Borromean windows of AAAAAA and its parts, in barrier-ringed wells

Particles move in the three-dimensional continuum at zero total momentum, with H = Σkᵢpᵢ² + gΣxᵢⱼ v(rᵢⱼ), p = −i∇ and v(r) = −exp(−r²) + 0.3 exp(−(r/1.5)²). Here k = ħ²/2m is 1/2 for A, and x is 1 for AA. Like particles are bosons. For AAA, AAAA, AAAAA and AAAAAA, numbered as written, bound the critical g above which H has negative spectrum. Which can be bound while none of their parts is?

Bounds are rounded outwards (lower ones down, upper ones up), which can only narrow a proved window. The table's ratios come from the printed bounds, and are also rounded outwards.

Counting nodes at zero energy shows that p² + gv first binds at g₀ ∈ [6.4118, 6.4119]. So a pair binds at g₀(kᵢ + kⱼ)/x, which is in [6.411, 6.412] for AA.
If the kinetic energy T is at least Σaᵢⱼpᵢⱼ², with each pᵢⱼ conjugate to rᵢⱼ, then H ≥ 0 for g ≤ g₀ min(a/x). The naive shares (kᵢ + kⱼ)/(number of bodies − 1) drop each pair's overall motion, and Hall and Post's (kᵢ + kⱼ)(mᵢ + mⱼ)/Σm do not. Shares and their equations are exact rationals, used unrounded, and decimals of a/x are rounded down. In the other direction, a trial state has negative energy above g = ⟨T⟩/⟨−Σxv⟩.

AAA. For AA, the naive a/x = 1/2 gives 3.205, and Hall and Post's 2/3 gives 4.274.

AAAA. For AA, the naive a/x = 1/3 gives 2.137, and Hall and Post's 1/2 gives 3.205.

AAAAA. For AA, the naive a/x = 1/4 gives 1.602, and Hall and Post's 2/5 gives 2.564.

AAAAAA. For AA, the naive a/x = 1/5 gives 1.282, and Hall and Post's 1/3 gives 2.137.

Sums of correlated Gaussians (their number and time in brackets) give upper bounds. The last column is the critical g relative to the g at which one of the cluster's pairs first binds, so it is at most 1.
cluster | critical g ≥ | ≤, small basis | ≤, large basis | ratio
AAA | 4.274 | 4.904 (8, 0.2 s) | 4.903 (32, 2.5 s) | [0.666, 0.765]
AAAA | 3.205 | 3.817 (6, 0.7 s) | 3.816 (28, 14 s) | [0.499, 0.596]
AAAAA | 2.564 | 3.106 (5, 6.1 s) | 3.105 (12, 35 s) | [0.399, 0.485]
AAAAAA | 2.137 | 2.613 (4, 49 s) | 2.613 (7, 116 s) | [0.333, 0.408]
AAA is bound with no bound part for 4.903 < g ≤ 6.411. AAAA is bound with no bound part for 3.816 < g ≤ 4.274. AAAAA is bound with no bound part for 3.105 < g ≤ 3.205. AAAAAA has negative spectrum before any pair does, but AAAAA is only excluded up to 2.564, so which of them binds first is undecided.